Extended Bose–Hubbard model on the hyperkagome lattice at filling 1/3

Each site of the infinite hyperkagome lattice (corner-sharing triangles in three dimensions) holds any number of bosons, n = b†b. A site has 4 neighbours.
H = −Σ_⟨ij⟩ K_ij + 3 Σ_⟨ij⟩ n_i n_j + Σ u_i, with K_ij = b_i†b_j + h.c. and u = 4n(n − 1).
Bound e, the lowest energy per site at mean density ⟨n⟩ = 1/3.

Bounds and percentage ranges are rounded outwards (lower ends down, upper ends up). Gaps and other percentages come from the printed numbers.

Anderson's bound writes H as a sum of overlapping cluster Hamiltonians h, each at least its lowest level. A chemical potential handles the density: replacing u by v = u + 4n shifts e by 4/3. Each h conserves N = Σ n, so small N can be diagonalized (levels at or near the minimum are rounded down, to certified floors). For the tail of large N, h is bounded by a sum of one-site floors, since ±K_ij ≤ n_i + n_j, and n_i n_j ≥ 0.
A bond has h = −K₁₂ + 3n₁n₂ + ¼(v₁ + v₂). On |1, 1⟩, |2, 0⟩ (symmetrized) it is [5, −2; −2, 4]. For N = 0…2 the lowest levels are 0, −0.0001, 2.438. For whole n the floor is n² − n ≥ 0 on each end, so h ≥ 0 for all N. So e ≥ −4/3 + 2 × (−0.0001) ≥ −1.334.

For the star of bonds around a site, let h be 0.6u + 0.24n at the centre, plus the mean of 0.4u − 0.33n − 2K + 6n n_centre over its 4 neighbours. For N = 0…4 the lowest levels are 0, −0.9342, −0.9339, −0.816, −0.651, and none is below −0.137 from there to N = 11. For whole n the floor is 2.4n² − 4.16n ≥ n − 2.76 on the centre and 0.4n² − 0.9825n ≥ n − 2.365 on each of 4 tips, so h ≥ N − 12.22, which is at least −0.22 from N = 12 on. The stars add up to H with u replaced by u − 0.09n, so e ≥ 0.03 − 0.9342 ≥ −0.905.

Trial states bound e from above. The best Gutzwiller product of one-site states that was found has probabilities P(0), P(1), … ≈ 0.682, 0.303, 0.015, <0.001, … with |⟨b⟩| = 0.55. From its unrounded amplitudes, on-site energy 0.124, neighbours' interaction 0.667 and hopping −1.221 give e ≤ −0.430. Products of clusters of 2 sites, holding 1/4 of the bonds, give −0.490. Those of 3 sites, holding 1/2 of the bonds, give −0.567.

In the table, a cluster's bonds first have equal weights within a class, each with its share of its ends. Then each u, n, K_ij and n_i n_j gets its own weight. The chemical potential is optimized for every entry. Sectors up to the listed N are certified one by one, on symmetric states, which hold the lowest level by Perron–Frobenius. A double star is a bond and every bond that touches it. A star's rim is the bonds among its tips. 'With all neighbours' adds every adjacent site, and all bonds among them. An asterisk means that the tail's floor is reached, so a higher N could do better. Gaps from the reweighted bounds to −0.567 are relative to T = 1.16, the size of the hopping energy in the cluster product.
clusters | sites | N ≤ | states in the largest sector | e ≥ (equal) | e ≥ (reweighted) | gap | seconds
bonds | 2 | 24 | 13 | −1.334 | −1.334 | 66% | 0.06
triangles | 3 | 4 | 4 | −1.334 | −1.334 | 66% | 0.02
stars | 5 | 12 | 155 | −0.994 | −0.904 | 29% | 0.4
stars with their rims | 5 | 12 | 302 | −0.995 | −0.897 | 28% | 0.6
double stars | 7 | 16 | 12439 | −0.914 | −0.844* | 24% | 5
bonds with all neighbours | 7 | 16 | 12439 | −0.941 | −0.843* | 24% | 6
triangles with all neighbours | 9 | 20 | 102817 | −0.969 | −0.817* | 22% | 91

For the triangles with all neighbours, leaving the weights of n, of u or of the bonds unoptimized gives −0.820, −0.838 or −0.958. With all weights free, also making equivalent sites agree on every P(n) up to n = 4 gives −0.812. Thus −0.812 ≤ e ≤ −0.567, and the Gutzwiller bound is too high by 11% to 33% of T.

With the hopping scaled by s, using reweighted stars with their rims:
s | e ≥ | Gutzwiller e ≤ | its largest |⟨b⟩|
1/4 | −0.090 | 0.001 | 0
1/2 | −0.310 | 0.001 | 0
3/4 | −0.592 | −0.129 | 0.54
5/4 | −1.212 | −0.739 | 0.56
3/2 | −1.533 | −1.053 | 0.56
2 | −2.184 | −1.692 | 0.57
As e is concave in s, the true hopping energy at s = 1 is at least (−2.184 + 0.567)/1 = −1.617 and at most (−0.567 + 0.09)/0.75 = −0.636.